Necessary and sufficient conditions for the well sech(r) to bind in two dimensions

In the continuum in two dimensions, H = −∇² − g v(r) (ħ = 1, mass ½), with v(r) = sech(r). For angular momenta m = 1, 2, 4, 5, 6, 7 and 15, bound the coupling at which the first bound state appears.

Bounds and their coefficients are rounded outwards (lower bounds down, sufficient couplings up). The table of lower bounds and the errors come from the printed numbers.

With t = ln r and λ = m, a sector binds exactly when some w(t), which stands for the radial function, has ∫(w′² + λ²w²) dt < g∫q w² dt, where q = r²v. Hölder's inequality and the sharp Sobolev inequality on the line then require g^p I(p) ≥ C(2λ)^(2p−1), with I(p) = ∫q^p dt and C = p^p Γ(p)²/((p − 1)^(p−1) Γ(2p)) (Glaser–Martin–Grosse–Thirring). p = 1 is Bargmann's condition.

I(1) = ∫ r sech(r) dr ≈ 1.83193, so g ≥ 1.0917λ
I(5/4) = ∫ r^(3/2) (sech(r))^(5/4) dr ≈ 1.65081, so g ≥ 1.7266λ^(6/5)
I(3/2) = ∫ r²(sech(r))^(3/2) dr ≈ 1.52276, so g ≥ 1.9294λ^(4/3)
I(2) = ∫ r³ sech²(r) dr ≈ 1.35231, so g ≥ 1.9859λ^(3/2)
I(3) = ∫ r⁵ sech³(r) dr ≈ 1.16888, so g ≥ 1.8331λ^(5/3)
I(4) = ∫ r⁷ sech⁴(r) dr ≈ 1.07489, so g ≥ 1.6851λ^(7/4)
I(6) = ∫ r¹¹ sech⁶(r) dr ≈ 0.992235, so g ≥ 1.4939λ^(11/6)
p → ∞ is Hardy's bound. q peaks at r ≈ 2.07, where dq/dr = r(2 − r tanh(r)) sech(r) vanishes, and q ≤ 1.0645 gives g ≥ 0.93940λ².

The resulting lower bounds on g are:
m | p = 1 | 5/4 | 3/2 | 2 | 3 | 4 | 6 | ∞
1 | 1.09 | 1.72 | 1.929 | 1.985 | 1.83 | 1.68 | 1.49 | 0.939
2 | 2.18 | 3.96 | 4.86 | 5.61 | 5.819 | 5.66 | 5.32 | 3.75
4 | 4.36 | 9.11 | 12.2 | 15.8 | 18.47 | 19.064 | 18.97 | 15.0
5 | 5.45 | 11.9 | 16.4 | 22.2 | 26.8 | 28.17 | 28.560 | 23.4
6 | 6.55 | 14.8 | 21.0 | 29.1 | 36.3 | 38.7 | 39.896 | 33.8
7 | 7.64 | 17.8 | 25.8 | 36.7 | 46.9 | 50.7 | 52.92 | 46.0
15 | 16.3 | 44.5 | 71.3 | 115 | 167 | 192 | 214 | 211

Any trial w gives a sufficient coupling, the left side's integral over the right's. Calogero's has a kink at r = R, and the Sobolev optimizers are smooth.
m = 1: min(r/R, R/r) with R = 1.9 gives 2/0.78924, or 2.54. sech(ln(r/1.9)) gives (8/3)/1.32994, or 2.0052.
m = 2: min(r/R, R/r)² with R = 2 gives 4/0.47666, or 8.40. sech²(ln(r/1.9)) gives (32/5)/1.09271, or 5.857.
m = 4: min(r/R, R/r)⁴ with R = 2 gives 8/0.25739, or 31.1. sech³(4 ln(r/2)/3) gives (512/35)/0.762521, or 19.185.
m = 5: min(r/R, R/r)⁵ with R = 2 gives 10/0.20821, or 48.1. sech⁵(ln(r/2)) gives (5120/231)/0.774340, or 28.624.
m = 6: min(r/R, R/r)⁶ with R = 2 gives 12/0.17459, or 68.8. sech⁵(6 ln(r/2)/5) gives (2048/77)/0.665626, or 39.959.
m = 7: min(r/R, R/r)⁷ with R = 2 gives 14/0.15023, or 93.2. sech⁸(7 ln(r/2)/8) gives (458752/12155)/0.708032, or 53.31.
m = 15: min(r/R, R/r)¹⁵ with R = 2 gives 30/0.070708, or 425. sech⁸(15 ln(r/2.1)/8) gives (196608/2431)/0.353634, or 228.7.

A validated node count gives the true thresholds, and relative errors are measured from the middle of its interval. The table has them for the better upper bound and for the best finite p above. Its last columns share out the latter's loss, unless that is negligible, between the two inequalities, in the true state (uncertified).
m | between | upper bound's error | p | its error | Hölder's share | Sobolev's
1 | 1.99940 and 1.99941 | 0.29% | 2 | 0.72% | 75% | 25%
2 | 5.8433 and 5.8434 | 0.23% | 3 | 0.42% | 68% | 32%
4 | 19.1369 and 19.1370 | 0.25% | 4 | 0.38% | 59% | 41%
5 | 28.5967 and 28.5968 | 0.095% | 6 | 0.13% | 60% | 40%
6 | 39.9340 and 39.9341 | 0.062% | 6 | 0.095% | 62% | 38%
7 | 53.149 and 53.150 | 0.30% | 6 | 0.43% | 55% | 45%
15 | 226.50 and 226.51 | 0.97% | 6 | 5.5% | 52% | 48%